Anharmonic zero-point energy of FAuCl⁻

In dimensionless normal coordinates q ∈ ℝ⁴, without rotational and Coriolis terms, model FAuCl⁻ by H = Σωᵢ(pᵢ² + qᵢ²)/2 + V₃ + V₄ + 0.01Σqᵢ⁶, with pᵢ = −i∂ᵢ. In cm⁻¹, ω₁ = 484 (Au–F stretch), ω₂ = 322 (Au–Cl stretch), ω₃ = 136 (bend) and ω₄ = 136 (bend), and

V₃ = −28q₁³ − 6.3q₁²q₂ + 3.6q₁q₂² + 13(q₁q₃² + q₁q₄²) − 15q₂³,
V₄ = 2.1q₁⁴ + 0.25q₁²q₂² − 3.7(q₁²q₃² + q₁²q₄²) + 0.91q₂⁴ − 0.64(q₂²q₃² + q₂²q₄²) + 0.19(q₃⁴ + q₄⁴) + 0.39q₃²q₄².

These are the leading terms, rounded, of a fit to B3LYP/def2-TZVPPD gradients, and the sextic wall is added by hand. Bound the lowest eigenvalue E. All claims are about this model, not about experiment.

Bounds, including any figure marked "at least", are rounded outwards (lower ones down, upper ones up), and the threshold for t is rounded up. Widths and percentages come from the printed numbers.

The wall is needed. Without it, the potential along q = t(1, 0, 1, 0) is 310t² − 15t³ − 1.41t⁴, negative beyond t = 10.5, so a wave packet moved out there has arbitrarily low energy.

The harmonic ground state has energy 539, plus ¾(2.1 + 0.91 + 0.38) + ¼(0.25 − 7.4 − 1.28 + 0.39) = 0.5325 from V₄ and 0.075 from the wall. So E ≤ 539.6075. At second order, V₃'s mean slopes lower this by 27.2²/968 + 25.65²/644 = 1.786, and its three-quantum states by 0.702 (0.405 from q₁³). The result, 537.120, is no bound.

For polynomials Wᵢ(q), ‖(∂ᵢ + Wᵢ)ψ‖² ≥ 0 says that pᵢ² ≥ ∂ᵢWᵢ − Wᵢ². So E ≥ L if the potential plus Σωᵢ(∂ᵢWᵢ − Wᵢ²)/2 − L is a sum of squares. A semidefinite program finds W and Gram matrices of sizes 16, 8, 8 and 3, which are then made exact and checked. The slack is the distance from L to the best upper bound, 537.140, relative to the 2.47 by which the harmonic state lies above that.

terms in Wᵢ | coefficients | L | slack | time
linear | 8 | 299.1 | 9640% | 200 ms
linear, and qᵢ², qᵢ³ | 14 | 508.8 | 1150% | 100 ms
any quadratic (without qᵢ³) | 22 | 419.5 | 4760% | 200 ms
cubic in qᵢ and one other mode | 42 | 536.96 | 7.3% | 300 ms
any cubic | 48 | 536.98 | 6.5% | 200 ms

Ritz's method gives E ≤ 537.833 with up to 2 quanta (15 states), 537.142 with up to 4 quanta (70 states) and 537.140 with up to 6 quanta (210 states). Up to 14 quanta change none of these digits.

The last certificate's largest terms are

W₁ ≈ 0.998q₁ − 0.058q₁² − 0.044 + 0.015q₃² + 0.015q₄²
W₂ ≈ 0.999q₂ − 0.05 − 0.046q₂² − 0.009q₁² + 0.008q₁q₂
W₃ ≈ 0.996q₃ + 0.04q₁q₃ − 0.011q₁²q₃ + 0.003q₂q₃ − 0.003q₂²q₃
W₄ ≈ 0.996q₄ + 0.04q₁q₄ − 0.011q₁²q₄ + 0.003q₂q₄ − 0.003q₂²q₄

To first order, −28q₁³ calls for 3·(−28)/1452 = −0.058 as the coefficient of q₁² in W₁; the optimum has −0.058. The dual program is a relaxation: it minimizes the energy over moments of q that obey just these inequalities. The next table gives the fall in L when one Wᵢ alone is kept linear, and uncertified moments for linear W / cubic W / the best Ritz state.

mode | loss | ⟨q⟩ | ⟨q²⟩ | ⟨q⁴⟩
1 (484) | 64 | −0.008 / 0.057 / 0.056 | 0.972 / 0.510 / 0.509 | 79.23 / 0.68 / 0.79
2 (322) | 24 | 0.053 / 0.080 / 0.080 | 0.741 / 0.510 / 0.510 | 42.74 / 0.76 / 0.79
3 (136) | 0.080 | 0 | 1.059 / 0.504 / 0.503 | 87.55 / 0.78 / 0.76
4 (136) | 0.080 | 0 | 1.059 / 0.504 / 0.503 | 87.55 / 0.78 / 0.76

Of the first row's slack, the second row (one-mode terms) removes 88%, and the fourth (those and pairs of modes) 99.924%. For this model of FAuCl⁻, 536.98 ≤ E ≤ 537.140, a width of 0.030% of E. The harmonic value 539 is too high by at least 1.8, and the second-order one is not excluded. With the wall raised from 0.01, the same methods give [537.13, 537.30] (width 0.17) at 0.03 and [537.48, 537.85] (width 0.37) at 0.1.

Gaps and ratios use the printed bounds unless stated. Intermediate decimals and uncertified values are each rounded from full precision. The final lower bound is the row 'any cubic', and needs its whole certificate, not just the terms printed.